Frustrating spins 1/2 and 1 on a 2×5 grid

Sites 1, 5, 6, 10 have spin s = 1/2; sites 2, 3, 4, 7, 8, 9 have spin s = 1. H = Σ J Sᵢ·Sⱼ over 13 bonds:
J = 2 on 1–2, 4–5, 6–7, 9–10
J = −1 on 2–3, 2–7, 3–4, 3–8, 4–9, 7–8, 8–9
J = x on 1–6, 5–10
As x rises from 0, bound the first point x* at which the ground state's total spin changes.

Bounds are rounded outwards (lower ones down, upper ones up), and the intercepts and slopes of the states' lines are rounded up. Percentages come from the printed bounds.

Write H = A + xB. For x ≤ 0, Lieb–Mattis applies to the sublattices {1,5,6,10} and {2,3,4,7,8,9}, of spins 4×1/2 = 2 and 6×1 = 6, so S = 4. Let E be the lowest energy with S = 4, and F that of the other 8 sectors. Certified diagonalization (0.2 s) gives, at x = 0:
S | multiplets | energy ≥ | slope ⟨B⟩ ≤
0 | 178 | −8.967 | 0.076
1 | 450 | −9.562 | 0.134
2 | 530 | −10.955 | 0.266
3 | 435 | −12.187 | 0.316
4 | 267 | −13.560 | 0.323
5 | 123 | −11.119 | 0.414
6 | 41 | −8.582 | 0.496
7 | 9 | −5.829 | 0.501
The one sector left out has energy ≥ −3.001.

Split B into solvable pieces:
  S₁·S₆ ≥ −(1/2)×(1/2 + 1) = −0.75; likewise S₅·S₁₀
So B ≥ −2×0.75 = −1.5. By Weyl, F ≥ −12.187 − 1.5x while E's state at x = 0 gives E ≤ −13.559 + 0.323x, so x* ≥ 1.372/1.823 ≥ 0.752.

E and F are concave, so they lie above their chords and below their states' lines ⟨A⟩ + x⟨B⟩. The spin holds while one of E's lines is under F's chords, and has changed once one of F's lines is under E's chords. A coarse scan first finds the spin changed at x = 5, so start there.
x = 5: E ≥ −13.589 with line −10.191 − 0.679x, and F ≥ −14.939 (S = 6) with line −7.674 − 1.452x.
  −13.559 + 0.323x minus F's chord is −1.372 at 0 and 2.995 at 5, so x* ≥ 5×1.372/4.367 ≥ 1.57.
  −7.674 − 1.452x minus E's chord is 5.886 at 0 and −1.345 at 5, so x* ≤ 5×5.886/7.231 ≤ 4.07.
x = 3: E ≥ −12.983 with line −12.939 − 0.014x, and F ≥ −12.57 (S = 5) with line −10.348 − 0.74x.
  [0, 3] is safe: at worst, at 3, −12.981 < −12.570.
  −12.939 − 0.014x minus F's chord is −0.411 at 3 and 1.93 at 5, so x* ≥ 3 + 2×0.411/2.341 ≥ 3.35.
  −7.674 − 1.452x minus E's chord is 0.953 at 3 and −1.345 at 5, so x* ≤ 3 + 2×0.953/2.298 ≤ 3.83.
x = 4: E ≥ −13.121 with line −11.997 − 0.28x, and F ≥ −13.492 (S = 6) with line −7.727 − 1.44x.
  −12.939 − 0.014x minus F's chord is −0.411 at 3 and 0.497 at 4, so x* ≥ 3 + 1×0.411/0.908 ≥ 3.45.
  −10.348 − 0.74x minus E's chord is 0.415 at 3 and −0.187 at 4, so x* ≤ 3 + 1×0.415/0.602 ≤ 3.69.
x = 3.5: E ≥ −13.019 with line −12.554 − 0.132x, and F ≥ −12.956 (S = 5) with line −10.139 − 0.804x.
  [3, 3.5] is safe: at worst, at 3.5, −13.016 < −12.956.
  −12.554 − 0.132x minus F's chord is −0.06 at 3.5 and 0.41 at 4, so x* ≥ 3.5 + 0.5×0.06/0.47 ≥ 3.563.
  −10.139 − 0.804x minus E's chord is 0.066 at 3.5 and −0.234 at 4, so x* ≤ 3.5 + 0.5×0.066/0.3 ≤ 3.610.
x = 3.63: E ≥ −13.0381 with line −12.4276 − 0.1681x, and F ≥ −13.0612 (S = 5) with line −10.0747 − 0.8227x.
  −12.4276 − 0.1681x minus F's chord is −0.05995 at 3.5 and 0.023397 at 3.63, so x* ≥ 3.5 + 0.13×0.05995/0.083347 ≥ 3.5935.
  −10.0747 − 0.8227x minus E's chord is 0.06485 at 3.5 and −0.023001 at 3.63, so x* ≤ 3.5 + 0.13×0.06485/0.087851 ≤ 3.5960.

So 3.5935 ≤ x* ≤ 3.5960. The width is 0.070% of the lower end, and Weyl's bound reached 21% of that end. To first order in x, S = 0 would cross at (−8.967 + 13.56)/(0.323 − 0.076) ≈ 18.6. Classical spins start to cant near 1.43. Further diagonalization finds a ground state with S = 5 at x = 3.61; S = 6 at x = 5 and 10.